Ising model on the oblique lattice, with J₁, J₂, J₃, Y and h

The infinite oblique lattice consists of the integer points (x, y), with metric R² = 3x² + 2xy + 4y². Each site has a spin σ = ±1, and H = Σ J σᵢσⱼ + Σ Y σᵢσⱼσₖσₗ − Σ h σᵢ, counting each pair once, with couplings labelled by symmetry class. Y acts on every image of the parallelogram (0,0), (1,0), (0,1), (1,1) (1 per site).

class | R² | example | pairs per site
1 | 3 | (0,0) to (1,0) | 1
2 | 4 | (0,0) to (0,1) | 1
3 | 5 | (1,0) to (0,1) | 1

Bound the ground-state energy per site, E₀, for (J₁, J₂, J₃, Y, h) = (6, 1, 1, 1, 14), (4, 2, 1, 1, 6) and (4, −1, −2, 1, 7).

With spatial averages M = ⟨σ⟩, C = ⟨σᵢσⱼ⟩ and U = ⟨σᵢσⱼσₖσₗ⟩, the energy per site is E = J₁C₁ + J₂C₂ + J₃C₃ + YU − hM. An inequality that holds in every state of a small cluster can be averaged over all the cluster's symmetry images. That makes it a linear constraint on these moments in any configuration, periodic or not. Below, a, b, c, … are the values on a cluster's sites, in order, and brackets give the classes of their pairs. Each step adds a constraint that the last optimum violates, and minimizes E again. The steps were picked from a wider search, with the final certificate known.

For (6, 1, 1, 1, 14), E = −14M + 6C₁ + C₂ + C₃ + U. Term by term, E ≥ −23 at the moments (M, C₁, C₂, C₃, U) = (1, −1, −1, −1, −1).
On the pair a (0,0), b (1,0) [in class 1], L₁ = ⟨(1−a)(1−b)⟩ = 1 − 2M + C₁ ≥ 0. It was −2 at the last optimum; now linear programming gives E ≥ −11 at (1, 1, −1, −1, −1).
On (1,0), (0,1) [in class 3], L₂ = ⟨(1−a)(1−b)⟩ = 1 − 2M + C₃ ≥ 0. It was −2; now E ≥ −9 at (1, 1, −1, 1, −1).
On (0,0), (0,1) [in class 2], L₃ = ⟨(1−a)(1−b)⟩ = 1 − 2M + C₂ ≥ 0. It was −2, but (0, −1, −1, −1, −1) still reaches −9.
On the triangle a (0,0), b (1,0), c (0,1) [ab in class 1; ac in 2; bc in 3], ⟨(a+b+c)²⟩ = 3 + 2C₁ + 2C₂ + 2C₃ ≥ 1, as the sum is odd, so L₄ = 1 + C₁ + C₂ + C₃ ≥ 0. It was −2; now E ≥ −25/3 at (1/3, −1/3, −1/3, −1/3, −1).
On the parallelogram a (0,0), b (1,0), c (0,1), d (1,1), add these lines, whose means follow the arrows:
  ac + bd → 2C₂
  abcd → U
Over 2⁴ states the least sum is −1, so L₅ = 1 + 2C₂ + U ≥ 0. It was −2/3; now E ≥ −8 at (1/2, 0, 0, 0, −1).
The certificate is E + 8 = 6L₁ + L₂ + (1/2)L₅ + (1/2)(1 + U), in which no term is negative. From above, a search of periodic cells suggests σ = −1 only where 2x + y ≡ 0 mod 4 (4-site cell). Per cell 2 of 4, 2 of 4 and 2 of 4 pairs are antiparallel, which matches the optimum, so E₀ = −8.
Relative to the ordering energy (a uniformly random configuration’s energy minus this one’s), 8, the gap went 188%, 38%, 13%, 13%, 4.2%, 0, and dropping one constraint reopens it to 138% (L₁), 13% (L₂) or 4.2% (L₅). For general couplings the multipliers are J₁ on L₁, J₃ on L₂, (h − 2J₁ − 2J₃)/2 on L₃, (2J₁ + 2J₂ + 2J₃ − h)/4 on L₅ and (4Y + h − 2J₁ − 2J₂ − 2J₃)/4 on (1 + U). Varying h alone, the proof holds for 14 ≤ h ≤ 16.

For (4, 2, 1, 1, 6), E = −6M + 4C₁ + 2C₂ + C₃ + U. With L₁ to L₅, E ≥ −5 at (1/4, −1/2, 0, −1/2, −1).
On the sites of L₅, add:
  ab + cd → 2C₁
  abcd → U
Over 2⁴ states the least sum is −1, so L₆ = 1 + 2C₁ + U ≥ 0. It was −1; now E ≥ −14/3 at (1/3, −1/3, −1/3, −1/3, −1/3).
The certificate is E + 14/3 = (8/3)L₁ + (1/3)L₂ + (2/3)L₄ + (2/3)L₅ + (1/3)L₆. Take σ = −1 only where x − y ≡ 0 mod 3 (3-site cell). Per cell 2 of 3, 2 of 3 and 2 of 3 pairs are antiparallel, which matches the optimum, so E₀ = −14/3.
Relative to the ordering energy, 14/3, the gap went 7.1%, 0, and dropping one constraint reopens it to 29% (L₁), 7.1% (L₂), 29% (L₄) or 7.1% (L₆). Dropping just L₅ costs nothing. As U = −1/3 − (2/3)L₁ + (2/3)L₂ − (2/3)L₄ + (1/3)L₅ + (2/3)L₆, any configuration within ε of E₀ has −1/3 − ε ≤ U ≤ −1/3 + 2ε.

For (4, −1, −2, 1, 7), E = −7M + 4C₁ − C₂ − 2C₃ + U. With L₁ to L₆, E ≥ −15/2 at (1/2, 0, 1, 1, −1).
On the sites of L₄, (a+b−c)² ≥ 1 gives L₇ = 1 + C₁ − C₂ − C₃ ≥ 0. It was −1; now E ≥ −7 at (1, 1, 1, 1, −1).
On the sites of L₅, add:
  −(a + d) → −2M
  ab + cd → 2C₁
  −(ac + bd) → −2C₂
  −bc → −C₃
  abcd → U
Over 2⁴ states the least sum is −2, so L₈ = 2 − 2M + 2C₁ − 2C₂ − C₃ + U ≥ 0. It was −2; now E ≥ −17/3 at (1/3, −1/3, −1/3, 1, −1/3).
The certificate is E + 17/3 = (7/3)L₁ + (1/3)L₃ + (1/6)L₅ + (5/6)L₈ + (7/6)(1 − C₃). Take σ = −1 only where x + y ≡ 0 mod 3 (3-site cell). Per cell 2 of 3, 2 of 3 and 0 of 3 pairs are antiparallel, which matches the optimum, so E₀ = −17/3.
Relative to the ordering energy, 17/3, the gap went 32%, 24%, 0, and dropping one constraint reopens it to 15% (L₁), 5.9% (L₃) or 24% (L₈). Dropping just L₅ costs nothing. The simpler choice of σ = +1 everywhere has moments (1, 1, 1, 1, 1), so the certificate's nonzero term is L₅ = 4, and it lies (1/6)·4 = 2/3 above the lower bound.

The searches whose results were kept took 0.4 s.